A local energy with a node for a Coulomb-plus-quadratic potential on the half-line

(a) A particle on the half-line x > 0, with ψ(0) = 0, has H = −d²/dx² + V with V = 9x² − 1/x (ħ²/2m = 1). E₀ < E₁ < … are its levels. Bound the excited level E₁.
(b) As in (a), with V = 9x² − 2/x.

Bounds are rounded outwards (lower ones down, upper ones up). Gaps and percentages come from the rounded numbers as printed.

(a) Writing ψ = xf(x) makes f a radial function in 3 dimensions, with ∇²f = f″ + 2f′/x and weight x².

Let ξ = P exp(−∫W dx) have one node in x > 0. States that vanish at ξ's node form a subspace of codimension one, on which Barta's argument works on each side, so E₁ ≥ inf U with U = Hξ/ξ = V + div W − W² + (2WP′ − ∇²P)/P and div W = W′ + 2W/x. W is chosen to cancel the pole, and primes mean d/dx.

Take P = x − 3/5 and W = 25x/9. Then
  2WP′ − ∇²P = 50x/9 − 2/x = (50/9 + 10/(3x))(x − 3/5)
  V + div W − W² = 104x²/81 + 25/3 − 1/x
  U = 104x²/81 + 125/9 + 7/(3x)
  x(U − 35/2) = 104x³/81 − 65x/18 + 7/3 = (x − 1)²(104x/81 + 143/648) + (169/72)(x − 37/39)² ≥ 0
so E₁ ≥ 35/2 = 17.5.

Take P = x − 2/3 and W = 3x − 1/2. Then
  2WP′ − ∇²P = 6x − 1 − 2/x = (6 + 3/x)(x − 2/3)
  V + div W − W² = 3x + 35/4 − 2/x
  U = 3x + 59/4 + 1/x
  x(U − 91/5) = 3x² − 69x/20 + 1 = 3(x − 23/40)² + 13/1600 ≥ 0
so E₁ ≥ 91/5 = 18.2.

Upper bound. The eigenvalues of H on any two-dimensional subspace, its Ritz values, lie above E₀ and E₁ in turn. Take φ = x e^(−4x) and the orthogonal χ = (x − 5/8)φ. Matrix elements are taken as (g, Hh) = ∫(g′h′ + Vgh). Averaging over the normalized φ², ⟨xⁿ⁺¹⟩/⟨xⁿ⟩ = (n + 5)/8, so ⟨1/x²⟩ = 16/3, ⟨1/x⟩ = 2, ⟨x⟩ = 5/8, ⟨x²⟩ = 15/32, ⟨x³⟩ = 105/256 and ⟨x⁴⟩ = 105/256. Then
  (φ, Hφ) = ⟨9x² + 16 − 9/x + 1/x²⟩ = 135/32 + 16 − 18 + 16/3 = 725/96
  (φ, Hχ) = ⟨9x³ − 45x²/8 + 16x − 23 + 61/(8x) − 5/(8x²)⟩ = 945/256 − 675/256 + 10 − 23 + 61/4 − 10/3 = −11/384
  (χ, Hχ) = ⟨9x⁴ − 45x³/4 + 1249x²/64 − 37x + 53/2 − 385/(64x) + 25/(64x²)⟩ = 945/256 − 4725/1024 + 18735/2048 − 185/8 + 53/2 − 385/32 + 25/12 = 10151/6144
  ‖χ‖² = ⟨x² − 5x/4 + 25/64⟩ = 15/32 − 25/32 + 25/64 = 5/64
The Ritz values solve (E − 725/96)(E − 10151/480) = 121/11520, so E₀ ≤ 287/20 − √((3263/480)² + 121/11520) < 7.56 and E₁ ≤ 287/20 + √((3263/480)² + 121/11520) < 21.15.

So 18.20 ≤ E₁ ≤ 21.15, a gap of 24% of the spacing E₁ − E₀ (12.4). Numerically (uncertified) E₁ ≈ 19.341. On the same scale the lower bounds 17.50 and 18.20 miss it by 15% and 9.2%, and the upper by 15%.

(b) Take P = x − 3/5 and W = 25x/9. Then
  2WP′ − ∇²P = 50x/9 − 2/x = (50/9 + 10/(3x))(x − 3/5)
  V + div W − W² = 104x²/81 + 25/3 − 2/x
  U = 104x²/81 + 125/9 + 4/(3x)
  x(U − 49/3) = 104x³/81 − 22x/9 + 4/3 = (x − 3/4)²(104x/81 + 79/54) + (25/54)(x − 21/20)² ≥ 0
so E₁ ≥ 49/3 > 16.33.

Take P = x − 5/8 and W = 3x − 11/40. Then
  2WP′ − ∇²P = 6x − 11/20 − 2/x = (6 + 16/(5x))(x − 5/8)
  V + div W − W² = 33x/20 + 14279/1600 − 51/(20x)
  U = 33x/20 + 23879/1600 + 13/(20x)
  x(U − 679/40) = 33x²/20 − 3281x/1600 + 13/20 = (33/20)(x − 5/8)² + 19x/1600 + 7/1280 ≥ 0
so E₁ ≥ 679/40 > 16.97.

Upper bound. Take φ = x e^(−4x) and the orthogonal χ = (x − 5/8)φ. Averaging over the normalized φ², ⟨xⁿ⁺¹⟩/⟨xⁿ⟩ = (n + 5)/8, so ⟨1/x²⟩ = 16/3, ⟨1/x⟩ = 2, ⟨x⟩ = 5/8, ⟨x²⟩ = 15/32, ⟨x³⟩ = 105/256 and ⟨x⁴⟩ = 105/256. Then
  (φ, Hφ) = ⟨9x² + 16 − 10/x + 1/x²⟩ = 135/32 + 16 − 20 + 16/3 = 533/96
  (φ, Hχ) = ⟨9x³ − 45x²/8 + 16x − 24 + 33/(4x) − 5/(8x²)⟩ = 945/256 − 675/256 + 10 − 24 + 33/2 − 10/3 = 85/384
  (χ, Hχ) = ⟨9x⁴ − 45x³/4 + 1249x²/64 − 38x + 111/4 − 205/(32x) + 25/(64x²)⟩ = 945/256 − 4725/1024 + 18735/2048 − 95/4 + 111/4 − 205/16 + 25/12 = 9191/6144
  ‖χ‖² = ⟨x² − 5x/4 + 25/64⟩ = 15/32 − 25/32 + 25/64 = 5/64
The Ritz values solve (E − 533/96)(E − 9191/480) = 1445/2304, so E₀ ≤ 247/20 − √((3263/480)² + 1445/2304) < 5.51 and E₁ ≤ 247/20 + √((3263/480)² + 1445/2304) < 19.20.

So 16.97 ≤ E₁ ≤ 19.20, a gap of 17% of the spacing E₁ − E₀ (12.9). Numerically (uncertified) E₁ ≈ 17.620. On the same scale the lower bounds 16.33 and 16.97 miss it by 10% and 5.0%, and the upper by 12%.